A strict-correlation bound on the ground state of four electrons hopping on 8 sites of a triangular lattice

A finite lattice model has four spin-polarized electrons, at most one per site. Along two unit vectors at 60°, the sites are A (2,0), B (3,0), C (4,0), D (2,1), E (3,1), F (2,2), G (1,3), H (0,4):

  A B C
   D E
    F
   G
  H

The Coulomb pair energy 120/r is rounded to w = 120, 69, 60, 45, 40, 35, 33, 30 at squared distances r² = 1, 3, 4, 7, 9, 12, 13, 16. A uniform field, adding 12 per unit of the first coordinate, gives the rounded site energies v = A 24, B 36, C 48, D 24, E 36, F 24, G 12, H 0. With n_i counting the particles on site i, the Hamiltonian is Ĥ = T + Σ v_i n_i + W, where W is the total repulsion and T hops with amplitude −t = −30 along the bonds AB, AD, BC, BD, BE, CE, DE, DF, EF, FG, GH. E₀ is its lowest eigenvalue.

Bounds are rounded outwards (lower ones down, upper ones up). Gaps come from the printed numbers.

The pair energies are
    B   C   D   E   F   G   H
A 120  60 120  69  60  45  35
B     120 120 120  69  45  33
C          69 120  60  40  30
D             120 120  69  45
E                 120  60  40
F                     120  60
G                         120

Upper bounds. Without hopping, the best configuration (list of occupied sites) is ACFH, with repulsion 60 + 60 + 35 + 60 + 30 + 60 = 305 and site energy 96, so E₀ ≤ 401. A trial vector from diagonalizing 70 states gives E₀ ≤ 303.33, with ⟨n⟩ = A 0.81, B 0.20, C 0.72, D 0.18, E 0.21, F 0.59, G 0.33, H 0.95 (rounding makes them total 3.99). Gaps are relative to the 97.67 that hopping gains.

Lower bounds. For any potential u, Ĥ = (T + Σ (v_i + u_i) n_i) + (W − Σ u_i n_i). The first part describes free fermions, and is at least the sum of its lowest filled levels, which are rounded down here. The second is classical, and is at least its minimum over the 70 configurations.
1. Take u = 0. The filled levels sum to −67.52 − 30.07 + 5.92 + 16.39 = −75.28. The classical minimum is 305, at ACFH. So E₀ ≥ 229.72 (gap 75%).
2. Take u = −v, which leaves bare hopping. The filled levels sum to −98.11 − 42.43 − 18.55 − 12.16 = −171.25. The classical minimum is 305 + 96 = 401, at ACFH. So E₀ ≥ 229.75 (gap 75%).
3. Take the mean field of the trial occupations, Σ_{j≠i} w_ij ⟨n_j⟩, rounded and shifted: u = (39, 169, 39, 184, 168, 101, 136, 0). The filled levels sum to −6.14 + 42.00 + 72.20 + 96.36 = 204.42. The classical minimum is 534 − 657 = −123, at BDEG. So E₀ ≥ 81.42 (gap 227%).
4. Maximize over u, which is Kohn–Sham theory with the strictly correlated functional, and round: u = (31, 80, 20, 93, 79, 39, 44, 0). The filled levels sum to −16.58 − 1.13 + 38.69 + 52.39 = 73.37. The classical minimum is 403 − 188 = 215, at ACDG (tied with ACDH, ACFH, AEGH, BDGH and BEGH). So E₀ ≥ 288.37 (gap 15%).

Before u is rounded, mixtures of the free ground states and of the classical minima share one density, A 0.77, B 0.23, C 0.65, D 0.20, E 0.24, F 0.57, G 0.42, H 0.93 (uncertified; rounding makes them total 4.01). The determinant of the filled levels is itself a trial state, with energy at most 307.0. The gap of 14.96 has two sources: the trial vector lies 2.46 above step 4's sum of levels and 12.50 above its classical minimum. Eight of the vector's likeliest configurations are
configuration | repulsion W | Σu | W − Σu above its minimum | probability
ACFH | 60 + 60 + 35 + 60 + 30 + 60 = 305 | 90 | 0 | 0.318
ACGH | 60 + 45 + 35 + 40 + 30 + 120 = 330 | 95 | 20 | 0.120
ABFH | 120 + 60 + 35 + 69 + 33 + 60 = 377 | 150 | 12 | 0.064
AEFH | 69 + 60 + 35 + 120 + 40 + 60 = 384 | 149 | 20 | 0.063
AEGH | 69 + 45 + 35 + 60 + 40 + 120 = 369 | 154 | 0 | 0.051
ACDH | 60 + 120 + 35 + 69 + 30 + 45 = 359 | 144 | 0 | 0.047
CDFH | 69 + 60 + 30 + 120 + 45 + 60 = 384 | 152 | 17 | 0.044
ACEH | 60 + 69 + 35 + 120 + 30 + 40 = 354 | 130 | 9 | 0.042

Changing the hopping, with u optimized anew and each gap relative to that hopping's gain:
t | E₀ ≥, with u = 0 | E₀ ≥, best u | E₀ ≤ | gap
2 | 360.9 | 400.033 | 400.280 | 34%
8 | 340.6 | 386.70 | 390.41 | 35%
20 | 284.3 | 336.81 | 348.58 | 22%
30 | 229.7 | 288.37 | 303.33 | 15%
80 | −52.9 | 24.55 | 42.34 | 5.0%
200 | −736.9 | −647.82 | −628.19 | 1.9%